Contact forces on a line: energy bounds for AAAABC with masses 6 : 1 : 4

Particles on a continuous line, at zero total momentum, have H = Σpᵢ²/2mᵢ − Σgᵢⱼ δ(xᵢ − xⱼ), with ħ = 1, masses m_A = 6, m_B = 1 and m_C = 4, and couplings g_AA = 2, g_AB = 4, g_AC = 2 and g_BC = −1. Like particles are bosons. Bound the bottom E of the spectrum of AAAABC, and test its stability.

Bounds given as decimals are rounded outwards (lower ones down, upper ones up), and decimal values of ε down. Percentages come from the printed numbers.

Pairs. If the kinetic energy is shared out as Σaᵢⱼpᵢⱼ², with pᵢⱼ conjugate to xᵢ − xⱼ, each attractive pair contributes at least −g²/4a. With μ the reduced mass, the naive a = 1/(10μ) drops the pairs' overall motion, and Hall and Post's a = (mᵢ + mⱼ)/(2μΣm) does not. Their optimized version also mixes spectators' momenta into each pᵢⱼ (particles are numbered alphabetically). Percentages are gaps to the best upper bound, relative to its size.
The attractive pairs AA, AB and AC get a = (1/30, 7/60, 1/24) and E ≥ 6 × (−30) + 4 × (−240/7) + 4 × (−24) = −2892/7 (129%), or a = (2/29, 49/348, 25/348) and E ≥ 6 × (−29/2) + 4 × (−1392/49) + 4 × (−348/25) ≥ −256.4 (42%). With p₁₂ = (p₁ − p₂)/2, p₁₅ = (p₁ − p₅)/2 + (8/29)(p₂ + p₃ + p₄) + (9/29)p₆ and p₁₆ = (p₁ − p₆)/2 + (2/17)(p₂ + p₃ + p₄) + (3/17)p₅, the shares can be a = (0.063445, 0.18790, 0.071464), rounded down, and E ≥ −235.7 (31%).

Orderings. Cut space into the orderings of the particles, and split each contact's g into shares y and y′ for the two orderings that meet there. In one ordering, give the particles numbers u that step up by y from left to right. Completing the squares |∂ᵢΨ + 2mᵢuᵢΨ|², with Σmu shifted to 0, absorbs those shares and leaves the energy ε = −2[Σmu² − (Σmu)²/Σm], so E ≥ min ε. One choice is y = g/2. Another is Barta's, 2mᵢuᵢ = −∂ᵢ ln ψ for ψ = exp(−Σκᵢⱼ|xᵢ − xⱼ|) with κ = μg, and then ε is ψ's local energy. Mirror images are counted together.
Here κ = 6 (AA), 24/7 (AB), 24/5 (AC) and −4/5 (BC).
ordering | ε for y = g/2 | 2mu from ψ | its ε
AAAABC | −4058/29 | −918/35, −498/35, −78/35, 342/35, 508/35, 92/5 | −230.3
AAAACB | −3134/29 | −918/35, −498/35, −78/35, 342/35, 20, 452/35 | −10582/49
AAABAC | −11772/29 | −918/35, −498/35, −78/35, 268/35, 582/35, 92/5 | −169.3
AAABCA | −4619/29 | −918/35, −498/35, −78/35, 268/35, 44/5, 918/35 | −171.0
AAACAB | −4284/29 | −918/35, −498/35, −78/35, 52/5, 678/35, 452/35 | −202.8
AAACBA | −4157/29 | −918/35, −498/35, −78/35, 52/5, 212/35, 918/35 | −163.9
AABAAC | −12248/29 | −918/35, −498/35, 4/5, 162/35, 582/35, 92/5 | −141.7
AABACA | −12924/29 | −918/35, −498/35, 4/5, 162/35, 44/5, 918/35 | −143.4
AABCAA | −4652/29 | −918/35, −498/35, 4/5, −4/5, 498/35, 918/35 | −148.8
AACAAB | −4376/29 | −918/35, −498/35, 4/5, 258/35, 678/35, 452/35 | −193.5
AACABA | −10428/29 | −918/35, −498/35, 4/5, 258/35, 212/35, 918/35 | −3862/25
ABAAAC | −9596/29 | −918/35, −212/35, −258/35, 162/35, 582/35, 92/5 | −147.4
ABAACA | −10136/29 | −918/35, −212/35, −258/35, 162/35, 44/5, 918/35 | −149.0
ACAAAB | −4220/29 | −918/35, −44/5, −162/35, 258/35, 678/35, 452/35 | −188.0
BAAAAC | −3816/29 | −452/35, −678/35, −258/35, 162/35, 582/35, 92/5 | −186.4
Halving is limited by AABACA, where u = (0, 1, 3, 5, 6, 7) and E ≥ −2[603 − 105²/29] = −12924/29 (147%). Barta's choice is limited by AAAABC, and gives E ≥ −230.3 (28%).

Best shares. Maximizing min ε, with y + y′ ≥ g at each contact, is a convex problem, whose solution is rounded here. The last column compares its multipliers with the orderings' probabilities in the best one-term trial state, each rounded so that they add up to 1.
ordering | y | ε | probability
AAAABC | 1, 1, 1, 5.201, −4.182 | −181.2 | 0.073 / 0.062
AAAACB | 1, 1, 1, 1.425, 3.182 | −181.2 | 0.103 / 0.092
AAABAC | 1, 1, 3.201, −1.201, 0.668 | −181.2 | 0.051 / 0.053
AAABCA | 1, 1, 3.723, −2.425, 1.332 | −181.2 | 0.034 / 0.035
AAACAB | 1, 1, 1.278, 0.575, 3.977 | −181.2 | 0.095 / 0.087
AAACBA | 1, 1, 1.357, 1.425, 0.023 | −181.3 | 0.035 / 0.039
AABAAC | 1, 1.288, 0.799, 1, 0.781 | −181.2 | 0.050 / 0.056
AABACA | 1, 1.688, 0.277, 0.67, 1.219 | −181.1 | 0.033 / 0.037
AABCAA | 1, 1.918, −0.5, 1.33, 1 | −181.2 | 0.029 / 0.033
AACAAB | 1, 1.152, 0.722, 1, 4.102 | −181.2 | 0.097 / 0.091
AACABA | 1, 1.243, 0.643, 2.082, −0.102 | −181.2 | 0.036 / 0.040
ABAAAC | −0.58, 2.712, 1, 1, 0.856 | −181.2 | 0.061 / 0.069
ABAACA | −0.268, 2.312, 1, 0.757, 1.144 | −181.2 | 0.041 / 0.046
ACAAAB | 1.046, 0.848, 1, 1, 4.268 | −181.2 | 0.108 / 0.104
BAAAAC | 4.58, 1, 1, 1, 0.954 | −181.2 | 0.154 / 0.156
So E ≥ −181.3, and with six decimals in y, E ≥ −181.15 (0.47%, 0.1 s).

Upper bounds. The state exp(−Σ c × gap between neighbours) is continuous if each rate c depends only on the two groups that the gap separates, and an ordering then has weight Π1/c, as does its mirror image.
Barta's ψ has c = 918/35 (A|AAABC), 452/35 (B|AAAAC), 92/5 (C|AAAAB), 1416/35 (AA|AABC), 226/7 (AB|AAAC), 1226/35 (AC|AAAB), 1152/35 (BC|AAAA), 1494/35 (AAA|ABC) and 1388/35 (AAB|AAC), and the weighted mean of its unrounded ε gives E ≤ −179.2. Rates (27, 12, 18, 41, 33, 36, 31, 43, 41) give −180.01, and a sum of six such terms gives −180.30 (9.6 s).

Result. The same method bounds the fragments, whose energies are the break-up thresholds. For the whole cluster, −181.15 ≤ E ≤ −180.30. The thresholds obey E(AAAAB) ≥ −134.15, E(AAAAC) ≥ −110.27, E(AAABC) ≥ −95.13 and E(AAAB) + E(AC) ≥ −72.93, and the rest are no lower than the last, so AAAABC is stable by at least 46.